Binary alloy on the body-centred tetragonal lattice, with V₁, V₂, V₄ and W

The infinite body-centred tetragonal lattice consists of the integer points (x, y, z) with all three coordinates even or all odd, with metric R² = x² + y² + 3z². Each site has an occupation n = 0 or 1, and H = Σ V nᵢnⱼ + Σ W nᵢnⱼnₖ, counting each pair once, with couplings labelled by symmetry class. A solute atom has n = 1, and a host atom n = 0. W acts on every image of the triangle (0,0,0), (2,0,0), (1,1,1) (8 per site).

class | R² | example | pairs per site
1 | 4 | (0,0,0) to (2,0,0) | 2
2 | 5 | (0,0,0) to (1,1,1) | 4
4 | 12 | (0,0,0) to (0,0,2) | 1

Bound the least energy per site E₀ at each concentration θ from 0 to 1, for (V₁, V₂, V₄, W) = (−20, 13, 3, 8), (−20, 9, 9, 2), (12, 3, −10, −2), (10, 2, 5, 5) and (5, 1, −2, 2).

With spatial averages θ = ⟨n⟩, P = ⟨nᵢnⱼ⟩ and T = ⟨nᵢnⱼnₖ⟩, the energy per site is E = 2V₁P₁ + 4V₂P₂ + V₄P₄ + 8WT. An inequality that holds in every state of a small cluster can be averaged over all the cluster's symmetry images. That makes it a linear constraint on these moments in any configuration, periodic or not. Below, a, b, c, … are the values on a cluster's sites, in order, and brackets give the classes of their pairs. Coexisting domains of two structures attain the chord between their points (θ, E). Kanamori's method proves a chord to be E₀ by writing E minus the chord as a sum of nonnegative terms.

For (−20, 13, 3, 8), E = −40P₁ + 52P₂ + 3P₄ + 64T. A search of periodic cells suggests these structures, with moments (θ, P₁, P₂, P₄, T):
I: the pure host; (0, 0, 0, 0, 0); E = 0
II: solute atoms only where z ≡ 0 mod 3 (3-site cell, space group I4/mmm); (1/3, 1/3, 0, 0, 0); E = −40/3
III: solute atoms only where x ≡ 0 mod 2 (2-site cell, space group P4/mmm); (1/2, 1/2, 0, 1/2, 0); E = −37/2
IV: host atoms only where x + y + z ≡ 0 mod 4 (4-site cell, space group I4/mmm); (3/4, 1/2, 1/2, 1/2, 1/4); E = 47/2
V: the pure solute; (1, 1, 1, 1, 1); E = 79

On the triangle a (0,0,0), b (2,0,0), c (1,1,1) [ab in class 1; ac, bc in 2; abc in T], ⟨a(1−b)(1−c) + b(1−a)(1−c)⟩ = 2θ − 2P₁ − 2P₂ + 2T, so L₁ = θ − P₁ − P₂ + T ≥ 0.
Chord I–II is exact, as E + 40θ = 40L₁ + 92P₂ + 3P₄ + 24T ≥ 0.
On the tetrahedron a (1,1,−1), b (0,0,0), c (2,0,0), d (1,1,1) [bc in 1; ab, ac, bd, cd in 2; ad in 4], the integer N = a+b+c+d has ⟨N⟩ = 4θ and ⟨N²⟩ = 4θ + 2P₁ + 8P₂ + 2P₄, so (N−1)(N−2) ≥ 0 gives L₂ = 1 − 4θ + P₁ + 4P₂ + P₄ ≥ 0.
Chord II–III is exact, as E − (−31θ − 3) = 43L₁ + 3L₂ + 83P₂ + 21T ≥ 0.
On (0,0,0), (1,1,1) [in class 2], L₃ = ⟨(1−a)(1−b)⟩ = 1 − 2θ + P₂ ≥ 0.
On the sites of L₂, N = a+b+c+d has ⟨N⟩ = 4θ and ⟨N²⟩ = 4θ + 2P₁ + 8P₂ + 2P₄, so (N−2)(N−3) ≥ 0 gives L₄ = 3 − 8θ + P₁ + 4P₂ + P₄ ≥ 0.
On the tetrahedron a (0,0,0), b (2,0,0), c (1,−1,1), d (1,1,1) [ab, cd in 1; ac, ad, bc, bd in 2], N = a+b+c+d has ⟨N⟩ = 4θ and ⟨N²⟩ = 4θ + 4P₁ + 8P₂, so (N−2)(N−3) ≥ 0 gives L₅ = 3 − 8θ + 2P₁ + 4P₂ ≥ 0.
Chord III–IV is exact, as E − (168θ − 205/2) = 64L₁ + 62L₃ + 3L₄ + (21/2)L₅ ≥ 0.
On (0,0,0), (0,0,2) [in class 4], L₆ = ⟨(1−a)(1−b)⟩ = 1 − 2θ + P₄ ≥ 0.
On (0,0,0), (2,0,0) [in class 1], L₇ = ⟨(1−a)(1−b)⟩ = 1 − 2θ + P₁ ≥ 0.
Chord IV–V is exact, as E − (222θ − 143) = 64L₁ + 116L₃ + 3L₆ + 24L₇ ≥ 0.

The formation energies E − 79θ are −119/3 (II), −58 (III) and −143/4 (IV). A linear program at fixed θ also bounds E₀, starting from the range that the one-site moment leaves each term alone (Fréchet's inequalities). The table gives its bound at the θ of II, III and IV as larger clusters are admitted, and the worst gap there, relative to the 121/4 by which III beats a random arrangement with the same θ, which has E = 47/4.

θ | 1/3 | 1/2 | 3/4 | gap
each term alone (Fréchet) | −40/3 | −20 | 27/2 | 33%
plus L on ≤ 3 sites | −40/3 | −20 | 47/2 | 5.0%
plus L on ≤ 4 sites | −40/3 | −37/2 | 47/2 | 0

For (−20, 9, 9, 2), E = −40P₁ + 36P₂ + 9P₄ + 16T. The candidates are:
I: θ = 0, E = 0
II: θ = 1/3, E = −40/3
III: θ = 1/2, E = −31/2
VI: host atoms only where z ≡ 0 mod 3 (3-site cell, space group I4/mmm); (2/3, 2/3, 1/3, 1/3, 1/3); E = −19/3
V: θ = 1, E = 21

On the sites of L₇, L₈ = ⟨b(1−a)⟩ = θ − P₁ ≥ 0.
Chord I–II is exact, as E + 40θ = 40L₈ + 36P₂ + 9P₄ + 16T ≥ 0.
Chord II–III is exact, as E − (−13θ − 9) = 9L₂ + 49L₈ + 16T ≥ 0.
Chord III–VI is exact, as E − (55θ − 43) = 16L₁ + 16L₃ + 9L₄ + 33L₈ ≥ 0.
Chord VI–V is exact, as E − (82θ − 61) = 16L₁ + 52L₃ + 9L₆ + 24L₈ ≥ 0.
The formation energies E − 21θ are −61/3 (II), −26 (III) and −61/3 (VI).

For (12, 3, −10, −2), E = 24P₁ + 12P₂ − 10P₄ − 16T. The candidates are:
I: θ = 0, E = 0
VII: solute atoms only at (0,0,0), with periods (2,2,0), (2,−2,0), (0,0,2) (4-site cell, space group P4/mmm); (1/4, 0, 0, 1/4, 0); E = −5/2
VIII: solute atoms only where x − y ≡ 0 mod 4 (2-site cell, space group Cmmm); (1/2, 0, 1/4, 1/2, 0); E = −2
V: θ = 1, E = 10

On the sites of L₆, L₉ = ⟨b(1−a)⟩ = θ − P₄ ≥ 0.
On (0,0,0), (2,0,0), (1,1,1) [ab in class 1; abc in T], L₁₀ = ⟨ab(1−c)⟩ = P₁ − T ≥ 0.
Chord I–VII is exact, as E + 10θ = 10L₉ + 16L₁₀ + 8P₁ + 12P₂ ≥ 0.
On the sites of L₅, N = a+b+c+d has ⟨N⟩ = 4θ and ⟨N²⟩ = 4θ + 4P₁ + 8P₂, so (N−1)(N−2) ≥ 0 gives L₁₁ = 1 − 4θ + 2P₁ + 4P₂ ≥ 0.
Chord VII–VIII is exact, as E − (2θ − 3) = 10L₉ + 16L₁₀ + 3L₁₁ + 2P₁ ≥ 0.
On the sites of L₁, L₁₂ = ⟨(1−a)(1−b)(1−c)⟩ = 1 − 3θ + P₁ + 2P₂ − T ≥ 0.
Chord VIII–V is exact, as E − (24θ − 14) = 8L₇ + 10L₉ + 10L₁₀ + 6L₁₂ ≥ 0.
The formation energies E − 10θ are −5 (VII) and −7 (VIII). At θ = 1/2 the linear program's bound, with Fréchet's inequalities always kept, drops from −2 to −7 without L₁₀. No other single L matters there.

For (10, 2, 5, 5), E = 20P₁ + 8P₂ + 5P₄ + 40T. The candidates are:
I: θ = 0, E = 0
IX: solute atoms only where x + y + z ≡ 0 mod 4 (4-site cell, space group I4/mmm); (1/4, 0, 0, 0, 0); E = 0
X: solute atoms only where x + y + z ≡ 0, 1 mod 4 (4-site cell, space group I4₁/amd); (1/2, 0, 1/4, 0, 0); E = 2
IV: θ = 3/4, E = 53/2
V: θ = 1, E = 73

Chord I–IX is exact, as E = 20P₁ + 8P₂ + 5P₄ + 40T ≥ 0.
Chord IX–X is exact, as E − (8θ − 2) = 2L₂ + 18P₁ + 3P₄ + 40T ≥ 0.
On the tetrahedron a (0,0,0), b (2,0,0), c (1,−1,1), d (1,1,1), add these lines, whose means follow the arrows:
  a + b + c + d → 4θ
  −2(ab + cd) → −4P₁
  −2(ac + ad + bc + bd) → −8P₂
  3(abc + abd + acd + bcd) → 12T
Over 2⁴ states the least sum is 0, so L₁₃ = θ − P₁ − 2P₂ + 3T ≥ 0.
Chord X–IV is exact, as E − (98θ − 47) = 5L₄ + (11/3)L₅ + 21L₇ + (40/3)L₁₃ ≥ 0.
Chord IV–V is exact, as E − (186θ − 113) = 40L₁ + 48L₃ + 5L₆ + 60L₇ ≥ 0.
The formation energies E − 73θ are −73/4 (IX), −69/2 (X) and −113/4 (IV).

For (5, 1, −2, 2), E = 10P₁ + 4P₂ − 2P₄ + 16T. The candidates are:
I: θ = 0, E = 0
VII: θ = 1/4, E = −1/2
VIII: θ = 1/2, E = 0
XI: host atoms only at (0,0,0), with periods (2,2,0), (2,−2,0), (0,0,2) (4-site cell, space group P4/mmm); (3/4, 1/2, 1/2, 3/4, 1/4); E = 19/2
V: θ = 1, E = 28

Chord I–VII is exact, as E + 2θ = 2L₉ + 10P₁ + 4P₂ + 16T ≥ 0.
Chord VII–VIII is exact, as E − (2θ − 1) = 2L₉ + L₁₁ + 8P₁ + 16T ≥ 0.
Chord VIII–XI is exact, as E − (38θ − 19) = (11/3)L₅ + 8L₇ + 2L₉ + (16/3)L₁₃ ≥ 0.
Chord XI–V is exact, as E − (74θ − 46) = 16L₁ + 20L₃ + 26L₇ + 2L₉ ≥ 0.
The formation energies E − 28θ are −15/2 (VII), −14 (VIII) and −23/2 (XI).

The searches whose results were kept took 1 s.